Barta and Temple with polynomials for a quartic potential in a box

(a) A particle in the interval |x| < 1, with ψ = 0 on the boundary, has H = −d²/dx² + V with V = 2x⁴ (ħ²/2m = 1). E₀ is its lowest energy. Enclose E₀.
(b) As in (a), with V = 12x⁴.
(c) As in (a), with V = 30x⁴.

Bounds are rounded outwards (lower ones down, upper ones up), the second level without V is rounded down, and energy variances are rounded up. Gaps and percentages come from the rounded numbers as printed.

(a) The ground state has no node, so work among even states. By symmetry all formulas are written for x > 0.

If ψ > 0 inside, Barta's inequality gives E₀ ≥ inf U, where U = Hψ/ψ.

For ψ = (1 − x²)(1 − x²/5) = 1 − 6x²/5 + x⁴/5, Hψ = 12/5 − 12x²/5 + 2x⁴ − 12x⁶/5 + 2x⁸/5, and
  (5 − x²)(U − 12/5) = 12x²/5 + 10x⁴ − 2x⁶ = x⁴(10 − 2x²) + 12x²/5 ≥ 0
so E₀ ≥ 12/5 = 2.4.

For ψ = (1 − x²)(1 − 11x²/40 + 9x⁴/200) = 1 − 51x²/40 + 8x⁴/25 − 9x⁶/200, Hψ = 51/20 − 96x²/25 + 67x⁴/20 − 51x⁶/20 + 16x⁸/25 − 9x¹⁰/100, and
  (1 − x)(1 + x)(200 − 55x² + 9x⁴)(U − 5/2) = 10 − 261x²/2 + 510x⁴ − 975x⁶/2 + 128x⁸ − 18x¹⁰ = (x² − 1/6)²[(1 − x²)[18(x² − 26/9)² + 1729/9] + 31/2] + 13/216 + 127x²/108 ≥ 0
so E₀ ≥ 5/2 = 2.5.

Without V the second level of this sector is 9π²/4 > 22. As
  V = 2x⁴ ≥ 0
H's second level is E₁ ≥ 22 = ρ. If E₁ ≥ ρ, then (H − E₀)(H − ρ) ≥ 0, so a state of mean energy η < ρ and variance σ² gives Temple's bounds η − σ²/(ρ − η) ≤ E₀ ≤ η.

For ψ = 1 − 5x²/4 + x⁴/4, (H − 3)ψ = −1/2 + 3x²/4 + 5x⁴/4 − 5x⁶/2 + x⁸/2. Averaging over the normalized measure, ⟨xⁿ⟩ = 1/(n + 1). Then
  ‖ψ‖² = ⟨1 − 5x²/2 + 33x⁴/16 − 5x⁶/8 + x⁸/16⟩ = 1 − 5/6 + 33/80 − 5/56 + 1/144 = 313/630
  (ψ, (H − 3)ψ) = ⟨−1/2 + 11x²/8 + 3x⁴/16 − 31x⁶/8 + 63x⁸/16 − 5x¹⁰/4 + x¹²/8⟩ = −1/2 + 11/24 + 3/80 − 31/56 + 7/16 − 5/44 + 1/104 = −13469/60060
  ‖(H − 3)ψ‖² = ⟨1/4 − 3x²/4 − 11x⁴/16 + 35x⁶/8 − 43x⁸/16 − 11x¹⁰/2 + 15x¹²/2 − 5x¹⁴/2 + x¹⁶/4⟩ = 1/4 − 1/4 − 11/80 + 5/8 − 43/144 − 1/2 + 15/26 − 1/6 + 1/68 = 4529/39780
so η = 3 + (−13469/60060)/(313/630) = 228147/89518 and σ² = (4529/39780)/(313/630) − (40407/89518)² < 0.0255. Thus E₀ ≥ 228147/89518 − 0.0255/(22 − 228147/89518) > 2.54730.

So 2.54730 ≤ E₀ ≤ 2.54862, a gap of 0.053% of the kinetic energy (2.47). Numerically (uncertified) E₀ ≈ 2.548397. On the same scale the lower bounds 2.40000, 2.50000 and 2.54730 miss it by 6.0%, 2.0% and 0.044%, and the upper by 0.0090%.

(b) For ψ = (1 − x²)(1 − x²/5) = 1 − 6x²/5 + x⁴/5, Hψ = 12/5 − 12x²/5 + 12x⁴ − 72x⁶/5 + 12x⁸/5, and
  (5 − x²)(U − 12/5) = 12x²/5 + 60x⁴ − 12x⁶ = x⁴(60 − 12x²) + 12x²/5 ≥ 0
so E₀ ≥ 12/5 = 2.4.

For ψ = (1 − x²)(1 − x²/2 + x⁴/6) = 1 − 3x²/2 + 2x⁴/3 − x⁶/6, Hψ = 3 − 8x² + 17x⁴ − 18x⁶ + 8x⁸ − 2x¹⁰, and
  (6 − 3x² + x⁴)(U − 8/3) = 2 − 22x² + 208x⁴/3 − 36x⁶ + 12x⁸ = 12(x⁴ − 3x²/2 + 1/4)² + (169/5)(x² − 5/26)² + 38x⁴/15 ≥ 0
so E₀ ≥ 8/3 > 2.666.

As
  V = 12x⁴ ≥ 0
H's second level is E₁ ≥ 22 = ρ.

For ψ = 1 − 5x²/4 + x⁴/4, (H − 3)ψ = −1/2 + 3x²/4 + 45x⁴/4 − 15x⁶ + 3x⁸. Averaging over the normalized measure, ⟨xⁿ⟩ = 1/(n + 1). Then
  ‖ψ‖² = ⟨1 − 5x²/2 + 33x⁴/16 − 5x⁶/8 + x⁸/16⟩ = 1 − 5/6 + 33/80 − 5/56 + 1/144 = 313/630
  (ψ, (H − 3)ψ) = ⟨−1/2 + 11x²/8 + 163x⁴/16 − 231x⁶/8 + 393x⁸/16 − 15x¹⁰/2 + 3x¹²/4⟩ = −1/2 + 11/24 + 163/80 − 33/8 + 131/48 − 15/22 + 3/52 = −69/2860
  ‖(H − 3)ψ‖² = ⟨1/4 − 3x²/4 − 171x⁴/16 + 255x⁶/8 + 1617x⁸/16 − 333x¹⁰ + 585x¹²/2 − 90x¹⁴ + 9x¹⁶⟩ = 1/4 − 1/4 − 171/80 + 255/56 + 539/48 − 333/11 + 45/2 − 6 + 9/17 = 31567/78540
so η = 3 + (−69/2860)/(313/630) = 264207/89518 and σ² = (31567/78540)/(313/630) − (4347/89518)² < 0.807. Thus E₀ ≥ 264207/89518 − 0.807/(22 − 264207/89518) > 2.909.

So 2.909 ≤ E₀ ≤ 2.952, a gap of 1.7% of the kinetic energy (2.50). Numerically (uncertified) E₀ ≈ 2.9206. On the same scale the lower bounds 2.400, 2.666 and 2.909 miss it by 21%, 10% and 0.46%, and the upper by 1.3%.

(c) For ψ = (1 − x²)(1 − x²/5) = 1 − 6x²/5 + x⁴/5, Hψ = 12/5 − 12x²/5 + 30x⁴ − 36x⁶ + 6x⁸, and
  (5 − x²)(U − 12/5) = 12x²/5 + 150x⁴ − 30x⁶ = x⁴(150 − 30x²) + 12x²/5 ≥ 0
so E₀ ≥ 12/5 = 2.4.

For ψ = (1 − x²)(1 − 7x²/8 + 3x⁴/8) = 1 − 15x²/8 + 5x⁴/4 − 3x⁶/8, Hψ = 15/4 − 15x² + 165x⁴/4 − 225x⁶/4 + 75x⁸/2 − 45x¹⁰/4, and
  (8 − 7x² + 3x⁴)(U − 89/30) = 94/15 − 2077x²/30 + 2311x⁴/10 − 210x⁶ + 90x⁸ = (x² − 1/5)²[90(x² − 29/30)² + 359/5] + 23/750 + 13x²/150 + 2x⁴ ≥ 0
so E₀ ≥ 89/30 > 2.966.

As
  V = 30x⁴ ≥ 0
H's second level is E₁ ≥ 22 = ρ.

For ψ = 1 − 3x²/2 + x⁴/2, (H − 4)ψ = −1 + 28x⁴ − 45x⁶ + 15x⁸. Averaging over the normalized measure, ⟨xⁿ⟩ = 1/(n + 1). Then
  ‖ψ‖² = ⟨1 − 3x² + 13x⁴/4 − 3x⁶/2 + x⁸/4⟩ = 1 − 1 + 13/20 − 3/14 + 1/36 = 146/315
  (ψ, (H − 4)ψ) = ⟨−1 + 3x²/2 + 55x⁴/2 − 87x⁶ + 193x⁸/2 − 45x¹⁰ + 15x¹²/2⟩ = −1 + 1/2 + 11/2 − 87/7 + 193/18 − 45/11 + 15/26 = −1985/9009
  ‖(H − 4)ψ‖² = ⟨1 − 56x⁴ + 90x⁶ + 754x⁸ − 2520x¹⁰ + 2865x¹² − 1350x¹⁴ + 225x¹⁶⟩ = 1 − 56/5 + 90/7 + 754/9 − 2520/11 + 2865/13 − 90 + 225/17 = 738137/765765
so η = 4 + (−1985/9009)/(146/315) = 73587/20878 and σ² = (738137/765765)/(146/315) − (9925/20878)² < 1.86. Thus E₀ ≥ 73587/20878 − 1.86/(22 − 73587/20878) > 3.423.

So 3.423 ≤ E₀ ≤ 3.525, a gap of 3.9% of the kinetic energy (2.64). Numerically (uncertified) E₀ ≈ 3.4813. On the same scale the lower bounds 2.400, 2.966 and 3.423 miss it by 41%, 20% and 2.2%, and the upper by 1.7%.